Free energy of a four-state model with exclusions on the square lattice

Each site of the infinite square lattice is in one of the states a, b, c, d. Nearest neighbours must form one of the pairs aa, ab, bc, bd, in either order. The states have activities (1, 2, 2, 1). Bound κ = lim Z^(1/N), where Z sums these weights on a rectangle of N sites with free boundaries. The free energy per site is −kT ln κ.

Bounds are rounded outwards (lower ones down, upper ones up), and the gaps between them come from the printed numbers.

Let λₙ and μₙ be the growth factors of Z per row on an open strip and on a cylinder, with rows of n sites. Building Z column by column instead uses a matrix S that is symmetric, because the weights are mirror symmetric. Rayleigh's principle for S, with half of a strip as trial vector, gives κ^(n−m) ≥ λₙ/λₘ for odd m < n, and tr Sⁿ gives κⁿ ≤ μₙ for even n (Calkin–Wilf).

Each growth factor is the top eigenvalue of a transfer matrix T. Rows equivalent under spatial symmetry form one class, as do those joined by a slash, which continue alike. Entry (i, j) sums the weights of all rows of class j that can follow one of class i. Rows that are forbidden, or that nothing can follow, are left out.

Strip of 1, on a, b, c/d: T = [1 2 0; 1 0 3; 0 2 0], so λ₁ = 3.
Strip of 2, on aa, ab, bc/bd: T = [1 4 0; 1 2 6; 0 2 6] has the characteristic factor x³ − 9x² + 4x + 24, so λ₂ ≈ 8.1475. Closing it changes nothing, so μ₂ = λ₂.
Strip of 3, on aaa, aab, aba, abc/abd, bab, bcb/bdb, cbc/cbd/dbd: T = [1 4 2 0 4 0 0; 1 2 2 6 0 0 0; 1 4 0 0 4 12 0; 0 2 0 0 4 12 0; 1 0 2 12 0 0 18; 0 0 2 12 0 0 18; 0 0 0 0 4 12 0] maps (2, 2, 5, 5, 7, 7, 5) to (48, 46, 122, 116, 162, 160, 112), so 112/5 ≤ λ₃ ≤ 122/5. Numerically, λ₃ ≈ 22.888.
Cylinder of 3, on aaa, aab: T = [1 6; 1 4], so μ₃ = (5 + √33)/2 ≈ 5.3723.
Strip of 4, on aaaa, aaab, aaba, aabc/aabd, abab, abcb/abdb, baab, babc/babd, bcbc/bcbd/bdbc/bdbd: T = [1 4 4 0 8 0 4 0 0; 1 2 4 6 4 0 0 12 0; 1 4 2 0 4 12 4 0 0; 0 2 0 0 4 12 4 0 0; 1 2 2 6 4 12 0 12 36; 0 0 2 6 4 12 0 12 36; 1 0 4 12 0 0 0 0 0; 0 2 0 0 4 12 0 12 36; 0 0 0 0 4 12 0 12 36] maps (22, 39, 37, 34, 132, 130, 9, 127, 126) to (1418, 2504, 2376, 2202, 8526, 8426, 578, 8226, 8148), so 2504/39 ≤ λ₄ ≤ 8426/130. Numerically, λ₄ ≈ 64.708.
Cylinder of 4, on aaaa, aaab, abab, abcb/abdb, bcbc/bcbd/bdbd: T = [1 8 8 0 0; 1 6 4 12 0; 1 4 4 24 36; 0 2 4 24 36; 0 0 4 24 36] maps (7, 12, 43, 43, 42) to (447, 767, 2771, 2740, 2716), so 2740/43 ≤ μ₄ ≤ 2716/42. Numerically, μ₄ ≈ 64.289.

Each eigenvalue lies between a Rayleigh quotient and the largest ratio (Tv)ᵢ/vᵢ of a positive vector (Collatz–Wielandt), and what follows uses those enclosures unrounded, or the exact values. The table takes the best m, and gives the least gap so far in ln κ over the estimated entropy, Δ ≈ 0.523 per site. The time at n = 5 includes finding μ₅.
n | m | κ ≥ | κ ≤ | gap/Δ | time
2 | 1 | 2.7158 | 2.8544 | 9.5% | <0.01 s
3 | 1 | 2.7621 | – | 6.3% | <0.01 s
4 | 3 | 2.8271 | 2.8317 | 0.31% | <0.01 s
5 | 3 | 2.8288 | – | 0.20% | 0.01 s
6 | 5 | 2.83125 | 2.83141 | 0.011% | 0.03 s
7 | 5 | 2.831315 | – | 0.0064% | 0.03 s
8 | 7 | 2.8313979 | 2.8314033 | 0.00036% | 1 s
9 | 7 | 2.8314001 | – | 0.00022% | 2 s

Parity matters here: μ₃^(1/3) = 1.751 is below κ. The trial vector may also weight the states a, b, c, d along each side of the strip: (1, 30, 1, 1) lifts √(λ₃/λ₁) from 2.7621 to 2.8281, and (1, 30, 1, 1) lifts √(λ₅/λ₃) from 2.828881 to 2.831322.

Altogether 2.8314001 ≤ κ ≤ 2.8314033, so 1.0407713 ≤ ln κ ≤ 1.0407725. With all weights raised to the powers 1 ∓ 0.005, μ₈ gives κ ≤ 2.8240880 and κ ≤ 2.8387422. As ln κ is convex in that power, chords to κ ≥ 2.8314001 bound its slope, the mean log weight per site: 0.51716 ≤ ⟨ln w⟩ ≤ 0.51795. So the entropy has 0.52282 ≤ ln κ − ⟨ln w⟩ ≤ 0.52362.